Density-matrix conditions for a 2×5 ladder in the Hubbard model

The 10 sites have one orbital each, and the 13 bonds are 1–2–3–4–5, 6–7–8–9–10, 1–6, 2–7, 3–8, 4–9 and 5–10. The Hamiltonian is H = −t Σ hᵢⱼ + U Σ nᵢ↑nᵢ↓, where hᵢⱼ = Σσ (c†ᵢσ cⱼσ + h.c.) hops along a bond. Here t = 1 and U = 8, so energies are in units of t.

We bound E₀, the lowest energy of this finite lattice model with 10 electrons and any spin, by minimizing ⟨H⟩ under conditions that every two-electron density matrix obeys. The dual solutions are verified in interval arithmetic.

Bounds are rounded outwards (lower ones down, upper ones up, after a tiny safety margin that can shift even round values). Gaps, gains and their percentages come from the printed numbers.

The one-electron levels are ±2.732, ±2, ±1, ±0.732 and 0 (twice), so 10 free electrons leave an open shell, with two in the two orbitals at 0. The best determinant found, which breaks spin symmetry with |n↑ − n↓| up to 0.94, gives E₀ ≤ −3.110 and a Lanczos vector of spin 0 over 63,504 determinants gives E₀ ≤ −3.878, a correlation energy of 0.768.

Averaged over spin rotations and the four permutations of the sites that preserve H, the one- and two-electron density matrices have 719 distinct entries, which fix ⟨H⟩ and are tied by ⟨Σnᵢ⟩ = 10 and ⟨c†c(Σnᵢ − 10)⟩ = 0. Condition D asks for ⟨A†A⟩ ≥ 0 for every combination A of products cc, which gives blocks of 55 singlet and 45 triplet pairs. Alone, it lets all 45 electron pairs take the ground state of two electrons with the one-body terms divided by 9. That energy is at least −0.5505 for a singlet and −0.5258 for a triplet, so E₀ ≥ 45×(−0.5505) = −24.7725. This puts 8.45 electrons in one orbital.

Q does the same for c†c†, and G for c†c less a constant, with 100 charge and 100 spin operators. T1 and T2 ask for ⟨A†A + AA†⟩ ≥ 0 with A made of ccc or of c†cc, in which three-electron terms cancel; T2 has 1000 spin-½ and 450 spin-3/2 operators. Symmetry splits the blocks further.

conditions | largest block | seconds | E₀ ≥ | gap/correlation energy
DQ | 18 | 0.5 | −7.300 | 446%
DG | 26 | 1.6 | −4.629 | 98%
DQG | 26 | 1.9 | −4.571 | 90%
DQG + T1 | 83 | 5.6 | −4.238 | 47%
DQG + T2 terms within a bond | 26 | 1.6 | −4.571 | 90%
DQG + T2 terms on any two sites | 72 | 1.9 | −4.153 | 36%
DQG + T1 + T2 | 252 | 57 | −4.028 | 20%

The optima found violate the missing conditions by these lowest eigenvalues, for A with a unit vector of coefficients over distinct products of spin orbitals.

optimum | Q (singlet, triplet) | G (charge, spin) | T1 (spin ½, 3/2) | T2 (spin ½, 3/2)
D | −3.7, −3.7 | −11, −34 | −3.8, −3.8 | −34, −34
DQ | imposed | −1.2, −0.97 | −0.24, −0.22 | −1.2, −1.0
DG | −0.050, −0.023 | imposed | −0.12, −0.067 | −0.16, −0.11
DQG | imposed | imposed | −0.12, −0.048 | −0.17, −0.11
DQG + T1 | imposed | imposed | imposed | −0.047, −0.048

A most violated T2 operator at the DQG optimum has 0.2%, 46.1% and 53.7% of its weight on one, two and three sites. Of the 0.543 that T1 and T2 gain together, T1 alone brings 61% and T2 within bonds 0%. Taking one block out of DQG lowers its unrounded bound by 0.338 for G's spin block, 0.134 for G's charge block, 0.053 for D's singlets and 0.053 for Q's singlets, and by under 0.001 for D's triplets or Q's triplets. Some of the uncertified optimal moments compare with the symmetry-averaged trial state's as follows.

moment | DQ | DQG | all five | trial state
⟨n₁↑n₁↓⟩ | 0.029 | 0.034 | 0.035 | 0.034
⟨n₂↑n₂↓⟩ | 0.032 | 0.043 | 0.045 | 0.043
⟨n₃↑n₃↓⟩ | 0.035 | 0.045 | 0.047 | 0.044
⟨h₁₂⟩ | 0.817 | 0.612 | 0.580 | 0.556
⟨h₁₆⟩ | 0.892 | 0.653 | 0.628 | 0.638
⟨h₂₃⟩ | 0.867 | 0.627 | 0.574 | 0.528
⟨h₂₇⟩ | 0.391 | 0.494 | 0.479 | 0.466
⟨h₃₈⟩ | 0.503 | 0.526 | 0.521 | 0.511
⟨S₁·S₂⟩ | −0.841 | −0.375 | −0.379 | −0.383
⟨S₁·S₆⟩ | −0.969 | −0.432 | −0.435 | −0.474
⟨S₂·S₃⟩ | −0.837 | −0.327 | −0.327 | −0.324
⟨S₂·S₇⟩ | −0.252 | −0.249 | −0.310 | −0.334
natural occupation 4 | 1.699 | 1.397 | 1.300 | 1.255
natural occupation 5 | 1.024 | 1.037 | 1.001 | 1.004
natural occupation 6 | 0.976 | 0.963 | 0.998 | 0.996
natural occupation 7 | 0.301 | 0.603 | 0.699 | 0.745

As U varies, the first three rungs give these lower bounds.

U | best determinant | trial spin | E₀ ≤ | DQ | DG | DQG | last gap/correlation energy
−4 | −25.562 | 0 | −26.408 | −180.001 | −27.031 | −26.957 | 65%
1 | −10.594 | 0 | −10.751 | −11.301 | −10.848 | −10.834 | 53%
2 | −8.453 | 0 | −8.960 | −10.292 | −9.244 | −9.210 | 49%
4 | −5.562 | 0 | −6.408 | −8.938 | −7.017 | −6.958 | 65%
8 | −3.110 | 0 | −3.878 | −7.300 | −4.629 | −4.571 | 90%
16 | −1.606 | 0 | −2.100 | −5.527 | −2.701 | −2.667 | 115%